Six particles with springs and a Gaussian core: the lowest level of each permutation symmetry

Six particles of equal mass move in the three-dimensional continuum at zero total momentum, with H = Σpᵢ²/2m + Σv(rᵢⱼ) over 15 pairs and v(r) = r² + 8 exp(−(r/0.5)²). Units are ħ = m = 1. Functions of their positions are sorted by Young diagrams, from the symmetric [6] to the antisymmetric [1,1,1,1,1,1]. Bound the bottom E of the spectrum for each diagram. Which orderings follow?

Bounds are rounded outwards (lower ones down, upper ones up). Gaps come from the printed numbers.

Pairs. At zero total momentum H is the sum over pairs of ap² + v with a = 2/6 (Hall–Post), so an even pair is above that operator's lowest even level, and an odd pair above its lowest odd one. These are at least 2.504 and 3.176. On average, even pairs outnumber odd ones by the diagram's content, Σ(column − row).
Stars. H is also half the sum, over each choice of a central particle, of the others moving independently around it in ap² + v with a = 1/5 (Lévy-Leblond). They must fill its levels as if each column of the diagram were one kind of fermion. Let Fₙ be the sum of the lowest n states; labels such as 1p count the levels within a partial wave. A column of length n then contributes [(6 − n)Fₙ + nFₙ₋₁]/2. The lowest states are at or above 2.202 (1s), 2.627 (1p ×3) and 3.297 (1d ×5).
diagram | content | even, odd pairs | pairs: E ≥
[6] | 15 | 15, 0 | 37.56
[5,1] | 9 | 12, 3 | 39.57
[4,2] | 5 | 10, 5 | 40.92
[4,1,1] | 3 | 9, 6 | 41.59
[3,3] | 3 | 9, 6 | 41.59
[3,2,1] | 0 | 7.5, 7.5 | 42.60
[3,1,1,1] | −3 | 6, 9 | 43.60
[2,2,2] | −3 | 6, 9 | 43.60
[2,2,1,1] | −5 | 5, 10 | 44.28
[2,1,1,1,1] | −9 | 3, 12 | 45.62
[1,1,1,1,1,1] | −15 | 0, 15 | 47.64
Stars beat pairs for none of these; for [1,1,1,1,1,1] they give 3 F₅ ≥ 40.14.

Upper bounds come from one determinant for each column, a product that has exactly that symmetry because the columns fill nested sets of oscillator orbitals, the lowest being exp(−r²/2s), filled in the order x, y, z, xx, xy, xz, yy, …. With Q quanta, their internal kinetic energy is (Q + 7.5)/2s, and their potential energy is a sum of Talmi integrals Iₖ, the means of v in the densities r²ᵏ exp(−r²/2s). As v is convex in r², any tangent α + λr² lies below it, and that solvable problem bounds E from the same side (envelope theory). The gap to the best lower bound is relative to the trial state's kinetic energy.
diagram | Q | ⟨V⟩ | s | E ≤ | envelope: E ≥ | gap
[6] | 0 | 15I₀ | 0.476 | 40.69 | 28.19 | 40%
[5,1] | 1 | 12I₀ + 3I₁ | 0.44 | 42.65 | 31.01 | 32%
[4,2] | 2 | (39/4)I₀ + (9/2)I₁ + (3/4)I₂ | 0.412 | 44.76 | 33.99 | 33%
[4,1,1] | 2 | 9I₀ + 6I₁ | 0.41 | 44.36 | 33.99 | 24%
[3,3] | 3 | (33/4)I₀ + (9/2)I₁ + (9/4)I₂ | 0.391 | 47.10 | 37.11 | 41%
[3,2,1] | 3 | 7I₀ + 7I₁ + I₂ | 0.388 | 46.41 | 37.11 | 28%
[3,1,1,1] | 3 | 6I₀ + 9I₁ | 0.385 | 45.86 | 37.11 | 17%
[2,2,2] | 4 | 5I₀ + 8I₁ + 2I₂ | 0.369 | 48.33 | 40.33 | 30%
[2,2,1,1] | 4 | (17/4)I₀ + (19/2)I₁ + (5/4)I₂ | 0.367 | 47.91 | 40.33 | 23%
[2,1,1,1,1] | 5 | (23/8)I₀ + (95/8)I₁ − (19/8)I₂ + (21/8)I₃ | 0.356 | 50.46 | 43.63 | 28%
[1,1,1,1,1,1] | 7 | (29/2)I₁ − 5I₂ + (11/2)I₃ | 0.335 | 54.96 | 50.36 | 21%

What follows. The bounds order 23 of the 55 pairs of diagrams, through chains of these steps: [6] is below [4,2], [4,1,1], [3,3], [3,2,1], [3,1,1,1], [2,2,2] and [2,2,1,1]; [5,1] is below [3,1,1,1], [2,2,2], [2,2,1,1] and [2,1,1,1,1]; [4,2] and [4,1,1] are below [2,1,1,1,1] and [1,1,1,1,1,1]; [3,3], [3,2,1], [3,1,1,1], [2,2,2] and [2,2,1,1] are below [1,1,1,1,1,1].